Partition function of an Ising ferromagnet on a small-world ring

Spins σ = ±1 on sites a to h have H = −ΣJσσ′ over 11 bonds.
J = 1: ab, ad, ah, de, df, fg, gh
J = 2: ae, bc
J = 3: cd, ef
Bound ln Z at kT = 3.

Bounds are rounded outwards (lower ones down, upper ones up), and the gaps between them come from the printed numbers.

As a trial state, keep only the tree ae, bc, cd, de, ef, fg, gh. Correlations multiply along it, with t₁ = tanh(1/3) = 0.3215, t₂ = tanh(2/3) = 0.5828 and t₃ = tanh(1) = 0.7616, so the other bonds' J⟨σσ⟩ are: ab via edc, t₁t₂²t₃; ad via e, t₁t₂; ah via efg, t₁²t₂t₃; df via e, t₁t₃. Gibbs–Bogoliubov adds (t₁t₂ + t₁t₃ + t₁²t₂t₃ + t₁t₂²t₃)/T to 8 ln 2 + 2 ln cosh(2/3) + 2 ln cosh(1) + 3 ln cosh(1/3), so ln Z ≥ 7.178. Retuning the tree's correlations gives 7.360, with de moving most, to 0.78.

If a random tree contains each bond with probability ρ, then H is the mean of tree models with couplings J/ρ, and convexity bounds ln Z from above. With the two trees
ab, ad, cd, df, ef, fg, gh
ae, ah, bc, cd, de, ef, fg
equally likely, ln Z ≤ 8 ln 2 + 3 ln cosh(2/3) + ln cosh(4/3) + 2 ln cosh(1) + ln cosh(1/3) ≤ 7.798. Weighting all spanning trees by Π|J| makes ρ = |J| times the effective resistance: it runs from 19/50 on de to 621/725 on cd. The unrounded values give 7.790.

Any n sites can hold Σρ ≤ n − 1, and within that limit the best ρ evens out |J|/ρ. Taking the densest part each time, and then contracting it, gives cd, with Σ|J| = 3 for one tree bond; then ef, with Σ|J| = 3 for one tree bond; then ab, ad, ae, bc, de, df, with Σ|J| = 8 for three tree bonds; then ah, fg, gh, with Σ|J| = 3 for two tree bonds. So ln Z ≤ 8 ln 2 + 2 ln cosh(1) + 3 ln cosh(8/9) + 2 ln cosh(1/2) ≤ 7.709, whatever the signs.

Splitting Z by the relative signs of some spins merges them into one, which feels the sum of their fields. Each line bounds one branch's ln Z with its own best ρ, after any constant ΣJσσ′/T among the merged spins.
d = e: field 3a + 3c + 4f; 1/3 + 7 ln 2 + ln cosh(4/3) + 3 ln cosh(1) + 2 ln cosh(1/2) ≤ 7.435
d = −e: field −a + 3c − 2f; −1/3 + 7 ln 2 + ln cosh(1) + 3 ln cosh(2/3) + 2 ln cosh(1/2) ≤ 5.816
d = e = b: field 4a + 5c + 4f; 1/3 + 6 ln 2 + ln cosh(5/3) + 2 ln cosh(4/3) + 2 ln cosh(1/2) ≤ 7.156
d = e = −b: field 2a + c + 4f; 1/3 + 6 ln 2 + ln cosh(4/3) + ln cosh(2/3) + 2 ln cosh(1/2) + ln cosh(1/3) ≤ 5.702
d = −e = b: field 5c − 2f; −1/3 + 6 ln 2 + ln cosh(5/3) + ln cosh(2/3) + 3 ln cosh(1/3) ≤ 5.206
d = −e = −b: field −2a + c − 2f; −1/3 + 6 ln 2 + 2 ln cosh(2/3) + 2 ln cosh(1/2) + ln cosh(1/3) ≤ 4.536
d = e = b = c: field 4a + 4f; 2 + 5 ln 2 + 2 ln cosh(4/3) + 2 ln cosh(1/2) ≤ 7.121
d = e = b = −c: field 4a + 4f; −4/3 + 5 ln 2 + 2 ln cosh(4/3) + 2 ln cosh(1/2) ≤ 3.788
d = e = −b = c: field 2a + 4f; 2/3 + 5 ln 2 + ln cosh(4/3) + ln cosh(2/3) + 2 ln cosh(1/2) ≤ 5.288
d = e = −b = −c: field 2a + 4f; 5 ln 2 + ln cosh(4/3) + ln cosh(2/3) + 2 ln cosh(1/2) ≤ 4.621
d = −e = b = c: field −2f; 4/3 + 5 ln 2 + ln cosh(2/3) + 3 ln cosh(1/3) ≤ 5.171
d = −e = b = −c: field −2f; −2 + 5 ln 2 + ln cosh(2/3) + 3 ln cosh(1/3) ≤ 1.837
d = −e = −b = c: field −2a − 2f; 5 ln 2 + 2 ln cosh(2/3) + 2 ln cosh(1/2) ≤ 4.121
d = −e = −b = −c: field −2a − 2f; −2/3 + 5 ln 2 + 2 ln cosh(2/3) + 2 ln cosh(1/2) ≤ 3.455
The table sums Z over these branches and those of further splits, giving each its own retuned tree for the lower bound. The spins are picked greedily for the upper bound, in an untimed search. Gaps are relative to ln Z − 8 ln 2, which by enumeration is 1.933.
spins merged | ln Z ≥ | ln Z ≤ | gap | time
de | 7.412 | 7.616 | 11% | 0.07 s
deb | 7.436 | 7.527 | 4.7% | 0.08 s
debc | 7.436 | 7.527 | 4.7% | 0.1 s
debcf | 7.438 | 7.527 | 4.6% | 0.2 s

Of two rings of 3 bonds, none is frustrated; of two rings of 4 bonds, none is frustrated. Enumeration gives the levels −17 (×2), −13 (×6), −11 (×2), −9 (×4), … and ln Z = 7.478. Bethe's choice ρ = 1 gives 7.210, which the bounds already show to be too low. At other temperatures, without branching, ln Z is bounded as follows.
T | tree ≥ | exact | reweighted ≤
12 | 5.64 | 5.66 | 5.70
6 | 5.97 | 6.02 | 6.14
3/2 | 12.20 | 12.26 | 12.41
3/4 | 23.36 | 23.37 | 23.40